Bosons at fillings 1/2, 3 and 10 of the lowest Landau level, with dipolar repulsion and a contact force

Spinless bosons on the infinite plane are confined to the lowest Landau level, with ν particles per flux quantum. Lengths are in magnetic lengths. Parallel dipoles stand side by side in a frozen Gaussian transverse state with oscillator length 0.2. The net contact term is tuned to zero, and the rest falls as 1/r³. The pair potential is v(r) = 0.5 (4/√π) ∫₀^∞ s² exp(−s²r²) ds/(1 + 0.08s²)^(3/2). A contact force adds the pseudopotential V₀ = 1. We bound ε, the least interaction energy per particle less the uniform mean field, in this projected model.

Bounds are rounded outwards: lower ones and their terms down, and upper ones (the trial states' energies) up. Gaps and percentages come from the printed numbers.

The guiding centres Rⱼ have a structure factor s = ⟨|Σⱼ exp(ik·Rⱼ)|²⟩/N ≥ 0, averaged over angles and without the mean density's peak. Write x = k² and [f] = ∫s f exp(−x/2) dx. A particle has on average aₘ = 2ν − 2(−1)ᵐ + [Lₘ] ≥ 0 partners of relative angular momentum m, with Laguerre's Lₘ(x). The statistics make aₘ = 0 for odd m. With U = 1 + v̂/(4π), ε = ε₀ + [U]/2, where ε₀ = −½∫U exp(−x/2) dx = −1.7485, rounded down. Since s ≥ 0, any W ≤ U has [W] ≤ [U]. A certificate is a W whose moment the constraints bound from below. Interval arithmetic proves each inequality for all x > 0.

ν = 1/2.
W = 1.73L₀ + 0.04L₁ = 1.77 − 0.04x ≤ U

x | 0.5 | 1 | 2 | 4 | 7 | 10 | 15
U | 1.839 | 1.783 | 1.711 | 1.624 | 1.543 | 1.488 | 1.424
W | 1.750 | 1.730 | 1.690 | 1.610 | 1.490 | 1.370 | 1.170

So [W] = 3.38 − 3.54ν + 1.73a₀, and ε ≥ −1.7485 + 0.8050 = −0.9435.

ν = 3.
W = −0.28L₁ + 0.04L₃ = −0.24 + 0.16x + 0.12x²/2 − 0.04x³/6 ≤ U

x | 0.5 | 1 | 2 | 4 | 7.4 | 10 | 15
U | 1.839 | 1.783 | 1.711 | 1.624 | 1.535 | 1.488 | 1.424
W | −0.146 | −0.027 | 0.267 | 0.933 | 1.528 | 0.693 | −6.840

So [W] = 0.48 + 0.48ν, and ε ≥ −1.749 + 0.960 = −0.789.

ν = 10. Use the same certificate.

So [W] = 0.48 + 0.48ν, and ε ≥ −1.749 + 2.640 = 0.891.

From above, a condensate with one vortex in each cell of area 2π has ε = νΣU(G²) exp(−G²/2), over nonzero reciprocal vectors. The triangular lattice's first shells, of six each, have G² = 4π/√3 times 1, 3 and 4, where U = 1.538, 1.365 and 1.320. The table sums all shells, unrounded. Laughlin's 1/p state has aₘ = 0 for m < p, so its energy is at most the largest that the constraints then allow.

State | ν = 1/2 | ν = 3 | ν = 10
triangular vortex lattice | 0.123 | 0.74 | 2.46
square vortex lattice | 0.141 | 0.85 | 2.81
Laughlin fluid | −0.813 (1/2) | – | –
domains of Laughlin's 1/2 and a vortex lattice | – | 1.19 (lattice at ν = 13/4) | –

Optimized lower bounds follow, first from the pair constraints up to a given m, and last with one group of them left out.

Constraints | ν = 1/2 | ν = 3 | ν = 10 | Time
s ≥ 0 alone | −1.749 | −1.75 | −1.75 | –
m ≤ 1 | −0.937 | −1.75 | −1.75 | 0.02 s
m ≤ 3 | −0.937 | −0.79 | 0.90 | 0.04 s
m ≤ 5 | −0.935 | −0.73 | 0.98 | 0.05 s
m ≤ 7 | −0.934 | −0.73 | 0.98 | 0.04 s
m ≤ 11 | −0.934 | −0.71 | 1.00 | 0.06 s
m ≤ 15 | −0.934 | −0.71 | 1.00 | 0.09 s
m ≤ 19 | −0.934 | −0.71 | 1.00 | 0.1 s
m ≤ 19 without the statistics' zeros | −0.937 | −1.75 | −1.75 | –
m ≤ 19 without aₘ ≥ 0 | −1.381 | −0.77 | 0.95 | –

With gaps relative to |ε₀|:
At ν = 1/2, −0.934 ≤ ε ≤ −0.813 (6.9%).
At ν = 3, −0.71 ≤ ε ≤ 0.74 (83%).
At ν = 10, 1.00 ≤ ε ≤ 2.46 (84%).

The first amplitudes at the relaxations' optima are uncertified, and 0 means under 0.0005.

m | 0 | 2 | 4 | 6
pseudopotential Vₘ | 1.81 | 0.0260 | 0.00850 | 0.00450
ν = 1/2: aₘ with pair constraints | 0 | 1.58 | 5.18 | 0
ν = 3: aₘ with pair constraints | 5.35 | 19.71 | 0 | 20.59
in the best trial state | 6.96 | 18.39 | 0 | 25.71
ν = 10: aₘ with pair constraints | 21.58 | 62.65 | 0 | 80.25
in the best trial state | 23.19 | 61.31 | 0 | 85.71